A lower bound from overlapping impurity models for an octagonal prism in the attractive Hubbard model

The 16 sites have one orbital each, and the 24 bonds are 1–2–…–8, 9–10–…–16, 1–8, 1–9, 2–10, 3–11, 4–12, 5–13, 6–14, 7–15, 8–16 and 9–16. The Hamiltonian is H = −t Σ hᵢⱼ + U Σ nᵢ↑nᵢ↓, where hᵢⱼ = Σσ (c†ᵢσ cⱼσ + h.c.) hops along a bond. Here t = 1 and U = −3, so energies are in units of t.

We bound E₀, the lowest energy of this finite lattice model with eight electrons, by writing H as small impurity models plus free electrons.

Bounds are rounded outwards (lower ones down, upper ones up). Gaps and their percentages come from the printed numbers.

The one-electron levels are ±3, ±2.414 (twice), ±1 (three times) and ±0.414 (twice), so eight free electrons leave an open shell, with two in the three orbitals at −1. The best determinant found gives −21.152 and a matrix-product state of bond dimension 320 gives E₀ ≤ −22.573. The difference, 1.421, serves as the correlation energy.

Let P be the spin-summed density matrix of free electrons at a temperature τ. For τ = 2, the best of seven tried for single sites, the chemical potential is −2.55 and the occupations, each rounded from its full value, are 1.11, 0.97 (×2), 0.63 (×3), 0.51 (×2), 0.37 (×2), 0.29 (×3), 0.15 (×2) and 0.12. In P, site i is tied to just one other orbital, its bath fᵢ ∝ Σ Pᵢⱼcⱼ over j ≠ i. Since −3n↑n↓ = −1.5(n − 1)² − 1.5(n − 1), we take from H, for each site, the two-orbital piece −1.5(nᵢ − 1)² − vΣσ(c†ᵢσfᵢσ + h.c.) + a(nᵢ − 1) + b(Σσ f†ᵢσfᵢσ − 1), with fᵢ normalized. What remains has no interaction, and the lowest energies of all the parts add up to a lower bound, although the fᵢ overlap. A piece's lowest energy is taken over all electron numbers. Below, fᵢ is row i of 100P, rounded and without its smallest entries, for the first of the equivalent sites; v, a and b are tuned; and the slack is the piece's mean in the symmetry-averaged trial state less its bound.

sites | fᵢ ∝ | v | a | b | energy ≥ | slack
1, 2, 3, 4, 5, 6, 7, 8, 9, 10, 11, 12, 13, 14, 15, 16 | 17c₂ + 17c₈ + 17c₉ + 4c₁₀ + 4c₁₆ + 2c₃ + 2c₇ | 0.8 | 0.7 | 0.38 | −2.5849 | 0.097

The 16 pieces add up to at least −41.3584. H's one-body matrix less theirs has eigenvalues e = −2.0159, −1.5469 (twice), −1.0802 (three times), −1.0414 (twice), −1.0280 (twice), −1.0004 (three times), −0.6903 (twice) and −0.4092, and the remainder is Σ e(n − 1) over those orbitals, plus (U/2)(8 − 16) = 12. With 8 electrons Σ e(n − 1) is at least 4.900, so E₀ ≥ 12 + 4.9 − 41.3584 = −24.4584. The 16 pieces' slacks add up to 1.552, which is 82% of the 1.8854 between this and the upper bound.

With P unrounded, τ sets how far the baths reach. A piece can also be a bond with its baths (orthogonalized to it and each other), any one-body terms and tuned shares of U. Each bound is found and verified in about 0.05 s for sites and 0.3 s for bonds, and gaps are shares of the correlation energy.

τ | neighbours' share of Σ Pᵢⱼ², i ≠ j | E₀ ≥ from 16 sites | gap | E₀ ≥ from 24 bonds | gap
0.1 | 70% | −25.195 | 185% | −24.155 | 111%
0.2 | 71% | −25.055 | 175% | −24.153 | 111%
0.3 | 72% | −24.890 | 163% | −24.126 | 109%
0.5 | 76% | −24.687 | 149% | −23.905 | 94%
0.7 | 81% | −24.564 | 140% | −23.781 | 85%
1 | 87% | −24.471 | 134% | −23.771 | 84%
2 | 95% | −24.390 | 128% | −23.853 | 90%

At τ = 1, the 48 connected triples with their baths (up to six orbitals, 7.0 s) give E₀ ≥ −23.399, a gap of 58%. Without baths, the bounds and gaps are −29.658 (499%) for sites, −27.721 (362%) for bonds, −25.916 (235%) for triples and −24.548 (139%) for connected sets of four. At best, −23.399 ≤ E₀ ≤ −22.573. At other U, the best of those temperatures give:

U | best determinant | E₀ ≤ | τ | E₀ ≥ from sites | gap | τ | E₀ ≥ from bonds | gap
−0.5 | −18.201 | −18.256 | 2 | −18.780 | 953% | 0.5 | −18.503 | 449%
−1 | −18.755 | −18.943 | 2 | −19.902 | 510% | 0.7 | −19.442 | 265%
−2 | −19.900 | −20.577 | 2 | −22.146 | 232% | 0.7 | −21.493 | 135%
−4 | −22.779 | −24.923 | 2 | −26.793 | 87% | 1 | −26.176 | 58%
−8 | −35.107 | −37.090 | 2 | −38.585 | 75% | 2 | −38.063 | 49%